The one-dimensional soft-Coulomb model of He₂⁺

Three electrons on a continuous line repel by w(r) = 1/√(r² + 1), in atomic units. Fixed nuclei of charges 2 and 2 at x = −1.5 and 1.5 attract each with v(x) = −2/√((x + 1.5)² + 1) − 2/√((x − 1.5)² + 1). E is the lowest doublet, and E′ the lowest quartet. Nuclear repulsion is not included.

Bounds, including those on v, orbital energies and Onsager's cost, are rounded outwards (lower ones down, upper ones up). Gaps and the percentage recovered come from the printed numbers.

Cutting the line at ±12 with Neumann conditions can only lower E, and v ≥ −0.338 outside. With one, two or three electrons out there, their repulsion dropped and the rest bounded as below, the energy is at least −4.041 − 0.338 = −4.379, −2.299 − 2 × 0.338 = −2.975 or −3 × 0.338 = −1.014. So a lower bound for |x| < 12 holds on the whole line, up to −4.379.

At the nuclei, v(1.5) = −2/√10 − 2 = −2.632. Inside the cuts, orbitals 1 to 5 have energies of at least −2.299, −2.009, −1.408, −1.022, −0.752. Dropping w gives E ≥ −2 × 2.299 − 2.009 = −6.607.

Onsager: w is positive definite, so the three electrons with countercharges 1.3 and 1.3 at −1.5 and 1.5 have energy ≥ 0, self-terms included. In place of their repulsion, v becomes −0.7/√((x + 1.5)² + 1) − 0.7/√((x − 1.5)² + 1), at a cost of ½(3 + 1.3² + 1.3²)w(0) + 1.69w(3) ≤ 3.725. The new levels inside the cuts give E ≥ −2 × 0.757 − 0.533 − 3.725 = −5.772, recovering 55% of w's effect (about 1.51).

A preliminary trial state gives E ≤ −5.09. Bazley's inequality w ≥ P[P(w + c)⁻¹P]⁻¹P − c holds for any projection P and shift c > 0. If P keeps the orbital products with energy under the cutoff −5.09 + 3c, all others stay at or above −5.09, and a finite matrix gives the bound. Projected singly, the pairs in the orbitals (1,1,2), even or odd under exchange, would trade means for harmonic means:
pair | number | ⟨w⟩ | 1/⟨1/(w + 0.2)⟩ − 0.2
(1,1) even | 1 | 0.635 | 0.563
(1,2) odd | 1.5 | 0.567 − 0.173 ≈ 0.394 | 0.365
(1,2) even | 0.5 | 0.567 + 0.173 ≈ 0.740 | 0.685
First order is about −6.607 + 0.635 + 1.5 × 0.394 + 0.5 × 0.740 ≈ −5.011. The cutoff −4.49 keeps 36 doublets and gives −5.109. The best trial state's main configurations in the first eight orbitals have these uncertified weights.
orbitals | energy | in that matrix's lowest state | in the best trial state
(1,1,2) | −2 × 2.299 − 2.009 = −6.607 | 0.9159 | 0.9098
(1,2,3) | −2.299 − 2.009 − 1.408 = −5.716 | 0.0573 | 0.0589
(1,1,4) | −2 × 2.299 − 1.022 = −5.620 | 0.0230 | 0.0250
(2,3,3) | −2.009 − 2 × 1.408 = −4.825 | 0.0011 | 0.0015
(1,2,5) | −2.299 − 2.009 − 0.752 = −5.060 | 0.0008 | 0.0011
(2,2,4) | −2 × 2.009 − 1.022 = −5.040 | 0.0006 | 0.0008
(1,3,4) | −2.299 − 1.408 − 1.022 = −4.729 | 0.0005 | 0.0007
all others | – | 0.0008 | 0.0022

Rayleigh–Ritz with walls at ±12 gives upper bounds, and gaps are relative to w's effect, 1.51.
c | cutoff | Neumann states | lower | upper | gap | time
0.2 | −4.49 | 36 | −5.109 | −5.095 | 0.93% | 0.13 s
0.5 | −3.59 | 107 | −5.1023 | −5.0984 | 0.26% | 0.16 s
1 | −2.09 | 427 | −5.10030 | −5.09935 | 0.063% | 0.41 s
1.5 | −0.59 | 1089 | −5.09987 | −5.09953 | 0.023% | 1.8 s
At the fixed cutoff −2.09, c = 0.05 gives −5.10196, c = 0.5 gives −5.10075, c = 1 gives −5.10030 and c = 1.1 gives only the omitted states' −2.09 − 3 × 1.1 = −5.39. Altogether −5.09987 ≤ E ≤ −5.09953.

The same method encloses the other state.
state | bound without w (inside the cuts) | main orbitals and weight | lower | upper | minus E
lowest quartet | −5.716 | (1,2,3), 91% | −4.54267 | −4.54251 | [0.55686, 0.55736]

Moving the two nuclei gives:
distance | nuclear repulsion | that plus E | E′ − E
2 | 4w(2) = 1.7889 | [−3.8024, −3.8009] | [0.79097, 0.79298]
2.5 | 4w(2.5) = 1.4856 | [−3.8406, −3.8394] | [0.65897, 0.66060]
3 | 4w(3) = 1.264911 | [−3.83496, −3.83461] | [0.55686, 0.55736]
3.5 | 4w(3.5) = 1.0989 | [−3.81588, −3.81498] | [0.48208, 0.48395]
4.5 | 4w(4.5) = 0.8677 | [−3.77571, −3.77483] | [0.39954, 0.40114]
So along this path the total has a local minimum between 2 and 3.